Four bosons in a quartic double well, in one dimension

Four bosons (ħ = m = 1) move in the continuum on the whole line, in the potential v(x) = 0.1x⁴ − 0.8x². They have the Rydberg-dressed repulsion w(r) = 0.5/[1 + (r/2)⁶]. E is the lowest level, and E′ the second level.

Bounds, including those on v and orbital energies, are rounded outwards (lower ones down, upper ones up). Tabulated gaps come from the printed numbers.

Cutting the line at ±5 with Neumann conditions can only lower E, and v ≥ 42.500 outside. With one, two, three or four particles out there, their repulsion dropped and the rest bounded as below, the energy is at least −1.835 + 42.500 = 40.665, −1.525 + 2 × 42.500 = 83.475, −0.817 + 3 × 42.500 = 126.683 or 4 × 42.500 = 170.000. So a lower bound for |x| < 5 holds on the whole line, up to 40.665.

Inside the cuts, orbitals 1 to 4 have energies of at least −0.817, −0.749, 0.307, 0.950. Dropping w gives E ≥ −4 × 0.817 = −3.268.

A preliminary trial state gives E ≤ −2. Bazley's inequality w ≥ P[P(w + c)⁻¹P]⁻¹P − c holds for any projection P and shift c > 0. If P keeps the orbital products with energy under the cutoff −2 + 6c, all others stay at or above −2, and a finite matrix gives the bound. Projected singly, the pairs in the orbitals (1,1,1,1), even or odd under exchange, would trade means for harmonic means:
pair | number | ⟨w⟩ | 1/⟨1/(w + 0.2)⟩ − 0.2
(1,1) even | 6 | 0.273 | 0.159
First order is about −3.268 + 6 × 0.273 ≈ −1.630. The cutoff −0.8 keeps 16 states and gives −2.017. The best trial state's main configurations in the first eight orbitals have these uncertified weights.
orbitals | energy | in that matrix's lowest state | in the best trial state
(1,1,1,1) | −4 × 0.817 = −3.268 | 0.5308 | 0.5381
(1,1,2,2) | −2 × 0.817 − 2 × 0.749 = −3.132 | 0.2359 | 0.2332
(2,2,2,2) | −4 × 0.749 = −2.996 | 0.2146 | 0.2086
(1,1,1,3) | −3 × 0.817 + 0.307 = −2.144 | 0.0158 | 0.0163
(1,2,2,3) | −0.817 − 2 × 0.749 + 0.307 = −2.008 | 0.0020 | 0.0021
(1,1,2,4) | −2 × 0.817 − 0.749 + 0.950 = −1.433 | 0.0004 | 0.0007
(2,2,2,4) | −3 × 0.749 + 0.950 = −1.297 | 0.0002 | 0.0006
all others | – | 0.0003 | 0.0004

Rayleigh–Ritz with walls at ±5 gives upper bounds, and gaps are relative to w's effect, 1.27.
c | cutoff | Neumann states | lower | upper | gap | time
0.2 | −0.8 | 16 | −2.017 | −2.000 | 1.3% | 90 ms
0.7 | 2.2 | 55 | −2.0042 | −2.0020 | 0.17% | 0.12 s
1.5 | 7 | 183 | −2.00246 | −2.00231 | 0.012% | 0.17 s
3 | 16 | 704 | −2.002345 | −2.002333 | 0.00094% | 0.44 s
At the fixed cutoff 7, c = 0.075 gives −2.00317, c = 0.75 gives −2.00257, c = 1.5 gives −2.00246 and c = 1.65 gives only the omitted states' 7 − 6 × 1.65 = −2.9. Altogether −2.002345 ≤ E ≤ −2.002333. Even without w, the enclosures of the orbital energies would leave a gap of 4.6×10⁻⁶.

The same method encloses the other states.
state | bound without w (inside the cuts) | main orbitals and weight | lower | upper | minus E
second level | −3.200 | (1,1,1,2), 52% | −1.561606 | −1.561589 | [0.440727, 0.440756]
third level | −3.132 | (2,2,2,2), 64% | −1.539136 | −1.539121 | [0.463197, 0.463224]

Other repulsions give:
w | E | E′ − E
0.05/[1 + (r/2)⁶] | [−3.11542, −3.11541] | [0.11612, 0.11614]
0.125/[1 + (r/2)⁶] | [−2.91014, −2.91013] | [0.16497, 0.16499]
0.25/[1 + (r/2)⁶] | [−2.59314, −2.59312] | [0.24869, 0.24873]
0.75/[1 + (r/2)⁶] | [−1.43518, −1.43511] | [0.64440, 0.64456]